Stark shift of 2-hydroxythiazole at 100 kV/cm

Treat 2-hydroxythiazole (SMILES Oc1nccs1), with the dihedral S–C–O–H near 180°, as a rigid rotor with principal axes a, b and c, ignoring nuclear spin and any torsion or inversion (whose tunnelling can average away a component of a real dipole). Its calculated dipole (B3LYP/def2-SVPD) is 0.55 D along the a axis and 0.09 D along the b axis. With no angular momentum about the field, a state is a function of the field's direction n = (x, y, z) in the frame (a, b, c). In GHz, with its rounded rotational constants, a coupling of 0.5034 per D·kV/cm and L = −i n×∇ on the unit sphere,

H = 5.35 L_x² + 3.45 L_y² + 2.1 L_z² − 27.7x − 4.5y.

Bound its lowest eigenvalue E, and how well 100 kV/cm orients the dipole. All claims are about this model, not about experiment.

Bounds, including derived ones and any figure marked "at least", are rounded outwards (lower ones down, upper ones up), and the field term's minimum is rounded down. Gaps and percentages come from the printed bounds.

The field term alone gives E ≥ −28.0632. To use the kinetic energy, take Barta's bound E ≥ min Hψ/ψ with ψ = exp(k·n). The linear part of this local energy is (5.55k_x − 27.7)x + (7.45k_y − 4.5)y, when k_z = 0, and the rest is −5.35(n×k)_x² − 3.45(n×k)_y² − 2.1(n×k)_z². Cancelling the linear part, with k ≈ (4.99, 0.604, 0), proves E ≥ −87.9, worse than before. The better choice k = (1.8, 0.25, 0) has

Hψ/ψ ≈ −17.71x − 2.638y − 0.131x² + 1.89xy − 6.804y² − 11.512z².

Add 11.52(x² + y² + z² − 1), which is zero, and complete the squares:

11.39(x + 0.08298y − 0.7775)² + 4.638(y − 0.1259)² + 0.007625z² − 18.478.

Done in exact fractions, this gives E ≥ −18.48.

From above, k = (2.2, 0.3, 0) has |⟨n⟩| = coth 2|k| − 1/(2|k|) = 0.7750893, with |k| = 2.220360, and energy (0.7750893/2.220360)(2.775·2.2² + 3.725·0.3² − 27.7·2.2 − 4.5·0.3). Hence E ≤ −16.938.

For a convergent ladder, keep the spherical harmonics up to J, and within the rest replace the field term by its minimum, about −28.0632. That lowers H and leaves only shell J + 1 coupled; higher shells lie above 2.1(J + 2)(J + 3) − 28.0632. At J = 0 the coupled levels solve E = −27.7²/[3(−22.51 − E)] − 4.5²/[3(−20.61 − E)], the rest of shell 1 lies at −19.26, and the bound is the least of all these.

J | lower | Ritz (upper) | gap/|E| | time
0 | −31 | 0 | 182% | 4 ms
1 | −23.4 | −13.6 | 58% | 4 ms
2 | −17.7 | −16.5 | 7.1% | 6 ms
3 | −17.028 | −16.978 | 0.29% | 5 ms
4 | −17.0076 | −17.0061 | 0.0088% | 5 ms
5 | −17.007118 | −17.007096 | 0.00013% | 10 ms
6 | −17.007113 | −17.007112 | 5.9×10⁻⁶% | 10 ms

So the exponentials miss E by 8.7% from below and 0.41% from above, and the ladder passes them at J = 2 and J = 3. Second-order perturbation theory, −(27.7²/5.55 + 4.5²/7.45)/3 = −47.0, is too low by at least 29. Harmonic libration about the field, with quanta 10.86 and 14.01, gives half their sum less 28.0632, or −15.63, too high by at least 1.3. Taken alone, the dipole along a gives [−16.761, −16.760] and the dipole along b gives [−0.83959, −0.83958]; their sum is too low by at least 0.59.

E is concave in the field, and its slope against the relative field is −√(27.7² + 4.5²)⟨cos⟩, for the angle between dipole and field. At 99 and 101 kV/cm it is at least −16.78928 and −17.22527, against at most −17.00711 midway. So (−16.78928 + 17.00711)/0.01 ≤ √(27.7² + 4.5²)⟨cos⟩ ≤ (−17.00711 + 17.22527)/0.01, and for 2-hydroxythiazole ⟨cos⟩ lies in [0.7762, 0.7774]. The last Ritz state has ⟨n⟩ = (0.769, 0.109, 0), uncertified, for a dipole along (0.987, 0.16, 0). The next eigenvalue of this H, 5.55 above E without a field, lies in [−3.301524, −3.301517] by the last row's matrices, which is 13.7055 to 13.7056 above it.

Gaps and ratios use the printed bounds unless stated. Intermediate decimals and uncertified values are each rounded from full precision. The comparisons with E use the table's best bounds, which are tighter than the worked exponentials'.